Moment hierarchy for the transverse-field Ising antiferromagnet on the martini lattice with centred triangles, J = (1, 1, 1), h = 0.6

Spins 1/2 with Pauli matrices X, Y, Z sit on the infinite martini lattice with centred triangles. Its 2D cell has five sites (A1 to A3, B, C), and B(0,−1) is B shifted by (0,−1) cells. Each cell's nine bonds form three symmetry classes:
class 1, J₁ = 1: A1–A2, A1–A3, A2–A3 (making triangles)
class 2, J₂ = 1: A1–B(0,−1), A2–B, A3–B(−1,0) (making three-arm stars)
class 3, J₃ = 1: A1–C, A2–C, A3–C (spokes, making three-arm stars)
H = Σ J ZᵢZⱼ − h Σ Xᵢ counts each bond once, with h = 0.6. Bound the ground-state energy per site, e.

Bounds and proved ranges are rounded outwards (lower ends down, upper ends up), and a tiny safety margin can shift even round values. Gaps and percentages come from the printed numbers.

Let z₁, z₂, z₃ be the means of ⟨ZZ⟩ over each class and x(A), x(B), x(C) those of ⟨X⟩ over each letter's sites. Then e = 0.6 z₁ + 0.6 z₂ + 0.6 z₃ − 0.36 x(A) − 0.12 x(B) − 0.12 x(C). A site's X term anticommutes with its half of its bonds, of norm 2 at an A site, 1.5 at a B site and 1.5 at a C site. Their squares add, so e ≥ −(3/5)√(0.6² + 2²) − (1/5)√(0.6² + 1.5²) − (1/5)√(0.6² + 1.5²) ≥ −1.8991.

Any state bounds e from above. These repeat a unit along the given cell vectors, perhaps with commuting or disjoint gates on top, so that interval arithmetic can evaluate them on the infinite lattice.
optimized unit | repeated by | e ≤
ten unentangled spins | (1,0) (1,−2) | −1.1003
ten spins with 18 commuting gates exp(−iθSᶻSᶻ), one a bond, in local axes | (1,0) (1,−2) | −1.1067
one 15-site cluster | (1,1) (1,−2) | −1.1068
one 15-site cluster joined by three 4-site gates | (1,1) (1,−2) | −1.1072

The matrix ⟨P†Q⟩ over any list of operators is positive semidefinite in every state. A ground state averaged over symmetries keeps its energy, so entries can be equated under translations and 6 point operations, and many vanish or coincide by spin symmetries and time reversal. Optimizing over the remaining entries, or moments, is a semidefinite program, whose dual certificate is verified in interval arithmetic. Lists are centred on A1, B and C, with 1 included, and reach is the sum of an operator's sites' distances from the centre, in bonds. For example, with A1, A2, B(0,−1), C as sites 0 to 3, the matrix's real part includes
P \ Q | Z₀ | Z₁ | Z₂ | Z₃ | iY₀
Z₀ | 1 | z₁ | z₂ | z₃ | x(A)
Z₁ | z₁ | 1 | ⟨Z₁Z₂⟩ | z₃ | 0
Z₂ | z₂ | ⟨Z₁Z₂⟩ | 1 | ⟨Z₂Z₃⟩ | 0
Z₃ | z₃ | z₃ | ⟨Z₂Z₃⟩ | 1 | 0
iY₀ | x(A) | 0 | 0 | 0 | 1

rung | operators added (how many at each centre) | moments | e ≥ | relative gap to −1.1072 | seconds
1 | X, Y, Z to reach 1 (15+12+12); H's own bond strings to reach 1 (4+3+3) | 29 | −1.1536 | 4.2% | <0.1
2 | X, Y, Z to reach 2 (27+39+21); H's own bond strings to reach 6 (27+27+15) | 184 | −1.1478 | 3.7% | 0.1
3 | other Pauli strings on bonds to reach 2 (56+24+48) | 421 | −1.1181 | 0.98% | 0.2
4 | products of spins two steps apart to reach 2 (63+108+27) | 880 | −1.1128 | 0.51% | 0.7
5 | three-spin products to reach 2 (162+81+81) | 1315 | −1.1118 | 0.42% | 3
6 | other Pauli strings on bonds to reach 4 (88+168+72); three-spin products to reach 3 (297+324+189) | 4050 | −1.1108 | 0.33% | 29
Three-spin products live on connected triples.

Starting from rung 5's −1.1118, each group of operators is either dropped or extended by one shell, and the extensions' gains were used to choose rung 6:
operators | e ≥ if dropped | next reach (how many) | moments | e ≥ if extended
X, Y, Z | −1.1119 | 3 (57+57+39) | 2221 | −1.1116
H's own bond strings | −1.1122 | 7 (43+39+33) | 1830 | −1.1118
other Pauli strings on bonds | −1.1120 | 3 (88+96+72) | 2155 | −1.1112
products of spins two steps apart | −1.1130 | 3 (99+108+81) | 1631 | −1.1117
three-spin products | −1.1128 | 3 (297+324+189) | 2896 | −1.1109
Dropping products of spins two steps apart costs most, 0.0012 or 26% of that rung's gap. Of the extensions that were run, that of three-spin products gains most, 0.0009 or 20% of that rung's gap. Adding other Pauli strings on bonds gained 0.0297 at first, but only 0.0002 of that is lost by dropping them now.

Rung 6 raises the −1.8991 found by hand to −1.1108, with a separate certificate that isn't printed. So −1.1108 ≤ e ≤ −1.1072, which is 0.0069 to 0.0105 below the unentangled state's −1.1003. Diagonalizing 10 sites with periods (1,0) (1,−2) gives an uncertified −1.1073. Minimizing and maximizing a mean under rung 5 and e ≤ −1.1072 bounds it too.
symmetry-averaged mean | rung 6, uncertified | best trial state | proved range
z₁ | −0.303 | −0.305 | −0.326 to −0.263
z₂ | −0.892 | −0.907 | −0.940 to −0.822
z₃ | −0.254 | −0.261 | not run
x(A) | 0.373 | 0.345 | not run
x(B) | 0.256 | 0.225 | not run
x(C) | 0.632 | 0.601 | 0.449 to 0.781
ZZ on A1–A2(0,−1) (2 steps) | 0.841 | not run | 0.736 to 0.916
ZZ on A1–B (2 steps) | 0.307 | not run | 0.267 to 0.327
ZZ on A1–C(0,−1) (3 steps) | −0.211 | not run | −0.329 to −0.101
ZZ on A1–A2(−1,0) (3 steps) | −0.299 | not run | not run
ZZ on A1–A1(1,0) (4 steps) | 0.257 | not run | not run

At other values of h, rung 5 and a state with commuting gates, its repeating unit and angles chosen afresh for each row, give these bounds, beside some of the rung's uncertified means:
h | e ≥ | e ≤ | relative gap | x(A) | x(B) | x(C) | ZZ on A1–A2(0,−1)
0 | −1.0001 | −0.9999 | 0.020% | 0.00 | 0.00 | 0.00 | 1.00
0.2 | −1.0115 | −1.0113 | 0.020% | 0.10 | 0.07 | 0.20 | 0.99
0.4 | −1.0472 | −1.0464 | 0.076% | 0.22 | 0.15 | 0.41 | 0.95
0.8 | −1.2104 | −1.1929 | 1.5% | 0.55 | 0.42 | 0.80 | 0.66
1 | −1.3389 | −1.3045 | 2.6% | 0.68 | 0.57 | 0.89 | 0.50
1.4 | −1.6493 | −1.6101 | 2.4% | 0.83 | 0.76 | 0.93 | 0.28